A spin-1 Coulomb problem with Rashba coupling, in a Zeeman field

In effective atomic units, H = ½p² + 2(S_xp_y − S_yp_x) − ½S_z − 1/r, with spin-1 matrices S. Enclose E, the lowest level with J_z = L_z + S_z = −1, in the 2D continuum.

Bounds, including intermediate ones, are rounded outwards (lower ones down, upper ones up), and each ε up to which W ≥ 0 is proved is rounded down. Gaps and percentages come from the printed numbers.

Without the attraction, H₀ has the lowest band ½p² − √((2p_y)² + (2p_x)² + 0.5²). At its minimum the spin makes an angle with the field whose cosine is 0.125, and the energy is E₀ = −2²/2 − 0.5²/8 = −65/32.

Absorbing the coupling into a matrix gauge field costs at most (4 + 4)/2, so the diamagnetic inequality gives E ≥ −2 − 4 − 0.5 = −6.5. Giving 0.25p² to the attraction puts its lowest level in this sector, n = 1/2, at −2/0.5. Then the band of H₀ − 0.25p² starts at −2²/1 − 0.5·0.5²/8 = −257/64. Together, E ≥ −8.016. From above, the trial function e^(−λr) with n, m, spin = 1/2, 0, −1 has ⟨H⟩ = 0.5λ² − 2λ + 0.5, and λ = 2 gives E ≤ −1.5.

To prove E ≥ ε, show that H − ε has no negative eigenvalue. For a share t of the kinetic energy, write H − ε = [t(p² + λ²)/2 − 1/r] + W. The bracket is diagonal in the Sturmians, which are Coulomb functions with the common exponent λ and ⟨1/r⟩ = 1. Its entries are tλn − 1, with n = radial nodes + |m| + ½, so only the first few are negative. If W ≥ 0, then W ≥ WP(PWP)⁻¹PW for any projector P (Aronszajn), and with P on a few Sturmians that leaves a finite matrix. For one function φ, with w = ⟨s, Wφ⟩ on each Sturmian s, the determinant changes sign, so that one negative eigenvalue is lifted, if ⟨φ, Wφ⟩ + Σw²/(tλn − 1) < 0. Sturmians left out of a table have w = 0.

Take t = 0.37, λ = 3 and ε = −4.86. Then the band of H₀ − 0.185p² starts at −2²/1.26 − 0.63·0.5²/8 ≥ −3.19430. That is at least ε + tλ²/2 = −3.195, so W ≥ 0. For the single Sturmian φ with n, m, spin = 1/2, 0, −1,
  Wφ = [0.945/r + 0.36 + 2(S_xp_y − S_yp_x) − ½S_z]φ.
The table has each operator's element between s and φ at λ = 1. By scaling, w is their sum with the weights 0.36/3 = 0.12, 2 and −0.5/3 ≈ −0.16667, plus 0.945 for s = φ.
s (n, m, spin) | overlap | S_xp_y − S_yp_x | S_z | w | tλn − 1 | w²/(tλn − 1)
1/2, 0, −1 | 1/2 | 0 | −1/2 | 1.088 | −0.445 | −2.660
3/2, 0, −1 | −1/2 | 0 | 1/2 | −0.1433 | 0.665 | 0.03088
3/2, −1, 0 | 0 | −1/2 | 0 | −1.000 | 0.665 | 1.504
The last column and ⟨φ, Wφ⟩ = 1.088 add up to −0.037 < 0. That lifts the bracket's only negative entry, so E ≥ −4.86.

A mixture φ = Σ c·s does better, at t = 0.28, λ = 3 and ε = −4.14. Then the band of H₀ − 0.14p² starts at −2²/1.44 − 0.72·0.5²/8 ≥ −2.80028. That covers ε + tλ²/2 = −2.88. With ⟨X⟩ for ⟨s, Xφ⟩ at λ = 3,
  w = ⟨s, Wφ⟩ = 2.16·n·c − 0.36⟨1⟩ + 2⟨S_xp_y − S_yp_x⟩ − 0.5⟨S_z⟩.
s (n, m, spin) | c | ⟨1⟩ | ⟨S_xp_y − S_yp_x⟩ | ⟨S_z⟩ | w | tλn − 1 | w²/(tλn − 1)
1/2, 0, −1 | 20 | 3.3333 | −4.0000 | −3.3333 | 14.067 | −0.58 | −341.17
3/2, 0, −1 | 0 | −3.0000 | 0 | 3.0000 | −0.42000 | 0.26 | 0.678
3/2, −1, 0 | 8 | 4.00000 | −14.1742 | 0 | −3.8684 | 0.26 | 57.556
5/2, 0, −1 | −1 | −0.83333 | 4.0000 | 0.83333 | 2.4833 | 1.1 | 5.6062
5/2, −1, 0 | 0 | −2.3094 | 0 | 0 | 0.83138 | 1.1 | 0.628
5/2, −2, +1 | 3 | 2.5000 | −9.7980 | 2.5000 | −5.5460 | 1.1 | 27.962
7/2, 0, −1 | 0 | 0.50000 | 0 | −0.50000 | 0.070000 | 1.94 | 0.00253
7/2, −1, 0 | 0 | 0 | 2.7247 | 0 | 5.4494 | 1.94 | 15.307
7/2, −2, +1 | 0 | −1.11803 | 0 | −1.11803 | 0.96151 | 1.94 | 0.477
Here Σ cw = 231.3 and the last column sums to −233.0. Their total is negative, so E ≥ −4.14.

Now P takes all Sturmians with n ≤ N. The upper bound is Rayleigh–Ritz's in the same shells, with its own λ, and both are checked in interval arithmetic.
N | functions | λ | t | lower | upper | gap/binding | seconds, given λ
1/2 | 1 | 3 | 0.37 | −4.86 | −1.5 | 1.7 | 0.009
3/2 | 3 | 2.9 | 0.31 | −4.26 | −3.18 | 0.53 | 0.009
5/2 | 6 | 2.8 | 0.305 | −4.104 | −3.981 | 0.061 | 0.01
9/2 | 12 | 2.8 | 0.3 | −4.0638 | −4.0587 | 0.0025 | 0.009
13/2 | 18 | 2.8 | 0.3 | −4.062113 | −4.06192 | 9.5e-5 | 0.009
19/2 | 27 | 2.8 | 0.3 | −4.0620493 | −4.0620479 | 6.9e-7 | 0.009
The binding energy obeys 2.0307979 ≤ E₀ − E ≤ 2.0307993, and relative gaps use its lower end. The earlier lower bounds fall short of the best upper one by 120% (diamagnetic inequality), 195% (shared kinetic energy), 39% (one-function projection) and 3.8% (mixture).

Perturbation theory from −2 adds 0.5 at first order, and −2 (|m| = 1) at second order. Its total, −3.500, is above the best upper bound by 28% of the binding energy.

At N = 13/2 and λ = 2.8, a small t leaves more Sturmians with tλn < 1, and a large t makes W ≥ 0 fail sooner:
t | 1/(tλ) | W ≥ 0 is proved up to ε = | lower
0.03 | 11.9 | −2.210 | none found
0.07 | 5.10 | −2.455 | −4.0652
0.2 | 1.79 | −3.309 | −4.06234
0.3 | 1.19 | −4.056 | −4.062113
0.59 | 0.605 | −7.204 | −7.21

The best Ritz function's moments (uncertified), with the first trial's in brackets, are ⟨1/r⟩ ≈ 3.60 (4.00), ⟨r⟩ ≈ 0.545 (0.500), ⟨S_xp_y − S_yp_x⟩ ≈ −2.44 (0) and ⟨S_z⟩ ≈ −0.351 (−1.00). The weights of abs(m) = 0, 1 and 2 are 0.4837, 0.3841 and 0.1322.

Varying a factor on the coupling:
factor | E₀ | binding at least | at most
0.3 | −0.5 | 1.2317 | 1.2318
0.7 | −1.044 | 1.7427 | 1.7428
1 | −65/32 | 2.0307 | 2.0308
1.4 | −3.936 | 2.3945 | 2.3946

The sector's lowest level of H + gS_z is concave in g, and its slope is the mean ⟨S_z⟩. So the chords between lower bounds at ±g and E ≤ −4.0620479 enclose that mean.
g | lower at g | lower at −g | mean ≥ | ≤
0.1 | −4.0983473 | −4.0280884 | −0.363 | −0.339
0.01 | −4.0655752 | −4.0585468 | −0.3528 | −0.3501
0.002 | −4.0627526 | −4.0613470 | −0.3524 | −0.3504